How a potential on C5 polarizes the rest of 1,2,4-oxadiazole

1,2,4-Oxadiazole, C₂H₂N₂O, is the planar ring O–N–CH–N–CH, numbered 1 to 5 in that order. The ring atoms lie on a circle in the yz plane, with z pointing from its centre to O1 and numbers increasing from +z towards +y, and outside bonds are radial. It has O1–N2 = 1.37, N2–C3 = 1.31, C3–N4 = 1.37, N4–C5 = 1.29, C5–O1 = 1.34 and C–H = 1.09 Å. Ĥ is the Coulomb Hamiltonian of 6 π electrons (30 more are frozen) in 5 orbitals: π₁² π₂² π₃² of Hartree–Fock (RHF) in cc-pVDZ, and the 2 virtual π combinations closest to the STO-3G space. Its rounded integrals define a finite-basis problem, not the continuum one. Energies are in Eh, with totals counted from E(RHF) = −260.609 Eh. The Fock levels are π₁ −0.689 (51% on O1), π₂ −0.472 (39% on N4), π₃ −0.408 (44% on N2), π₄ 0.193 (35% on C5) and π₅ 0.303. Percentages are uncertified weights of orbitals on atoms and, below, of vectors in excitations i → a of the RHF determinant (only the largest are listed).

ψ is the lowest of 50 ¹A′ states (in Cs), with energy E₀. Let O_b be the number of π electrons on atom b, in Löwdin-orthogonalized projections of the valence STO-3G functions. Adding −εO_a to Ĥ, where a is C5, changes ⟨O_b⟩ by εR_b to first order. Bound R_b, first when b is N4. Bounds are rounded outwards. Widths are taken from the printed bounds; other table entries, intermediate steps and diagnostics use unrounded values.

As an exception, the self-response's ratio to the uncoupled one comes from the printed numbers. Its range is rounded outwards.

R_b = 2⟨f|K⁻¹|g⟩, where K = Ĥ − E₀, and f and g are the parts of O_aψ and O_bψ orthogonal to ψ. An untimed diagonalization, then verified, supplies ψ and the gap in K ⪰ Δ for each symmetry in which f has a part:
symmetry | states | lowest state | Δ | f consists of | ‖f‖ | ‖g‖ | ⟨f, g⟩
¹A′ | 49 | 44% π₂ → π₄ | 0.330 | 33% π₃ → π₄ and 24% π₁ → π₄ | 0.6031 | 0.5941 | −0.2329

For any x and y, with residuals r = f − Kx and s = g − Ky, J = ⟨f, y⟩ + ⟨x, s⟩ is off by ⟨r|K⁻¹|s⟩. As ‖2K⁻¹ − 1/Δ‖ ≤ 1/Δ, R_b lies in 2J + (⟨r, s⟩ ± ‖r‖‖s‖)/Δ (Barnsley–Robinson). With x = y = 0 this is (−0.2329 ± 0.6031×0.5941)/0.330 ≈ [−1.80, 0.39]. Taking x = f/ω, with f's mean excitation energy ω = 0.534, and y likewise, gives −0.8438 + (−0.01387 ± 0.1487×0.1135)/0.330 ≈ [−0.94, −0.83]. Later rows make J stationary in larger spaces: the span of O_cψ over all atoms c, or excitations of the determinant. Widths are relative to the uncertified R_b = −0.894.
x and y | dimension | ms | 2J | centre shift | ± | R_b | relative width | R_a
x = y = 0 | 0 | 0.5 | 0 | −0.706 | 1.086 | [−1.80, 0.39] | 245% | [0.00, 2.21]
x ∝ f, y ∝ g | 1 | 0.5 | −0.844 | −0.042 | 0.051 | [−0.94, −0.83] | 12% | [1.36, 1.50]
span of all O_cψ | 4 | 0.8 | −0.8519 | −0.038 | 0.046 | [−0.936, −0.843] | 10% | [1.37, 1.50]
singles | 6 | 0.6 | −0.784 | −0.171 | 0.32 | [−1.28, −0.63] | 73% | [1.23, 1.91]
up to doubles | 27 | 0.6 | −0.828 | −0.133 | 0.185 | [−1.15, −0.77] | 43% | [1.35, 1.71]
up to triples | 43 | 0.7 | −0.8923 | −0.0031 | 0.0092 | [−0.905, −0.886] | 2.1% | [1.434, 1.454]

The 4 vectors made from the correlated ψ give an interval 4.1 times narrower than the 27 excitations of the determinant.

For all atoms, beside the uncertified sum over uncoupled RHF orbitals:
b | bonds from C5 | ⟨f, g⟩ | uncoupled | x ∝ f, y ∝ g | span of all O_cψ | up to triples | first of all the trial spaces to fix the sign
C5 | 0 | 0.3638 | 1.368 | [1.36, 1.50] | [1.37, 1.50] | [1.434, 1.454] | x ∝ f, y ∝ g
O1 | 1 | −0.1082 | −0.267 | [−0.42, −0.30] | [−0.403, −0.306] | [−0.371, −0.342] | x ∝ f, y ∝ g
N4 | 1 | −0.2329 | −0.864 | [−0.94, −0.83] | [−0.936, −0.843] | [−0.905, −0.886] | x ∝ f, y ∝ g
N2 | 2 | −0.0240 | −0.257 | [−0.28, −0.15] | [−0.29, −0.17] | [−0.245, −0.223] | x ∝ f, y ∝ g
C3 | 2 | 0.0013 | 0.019 | [−0.02, 0.09] | [−0.011, 0.081] | [0.035, 0.049] | up to triples

Alternation of the sign with the number of bonds provably fails at N2. By the best bounds on R_a, the self-response is 1.04 to 1.07 times the uncoupled one.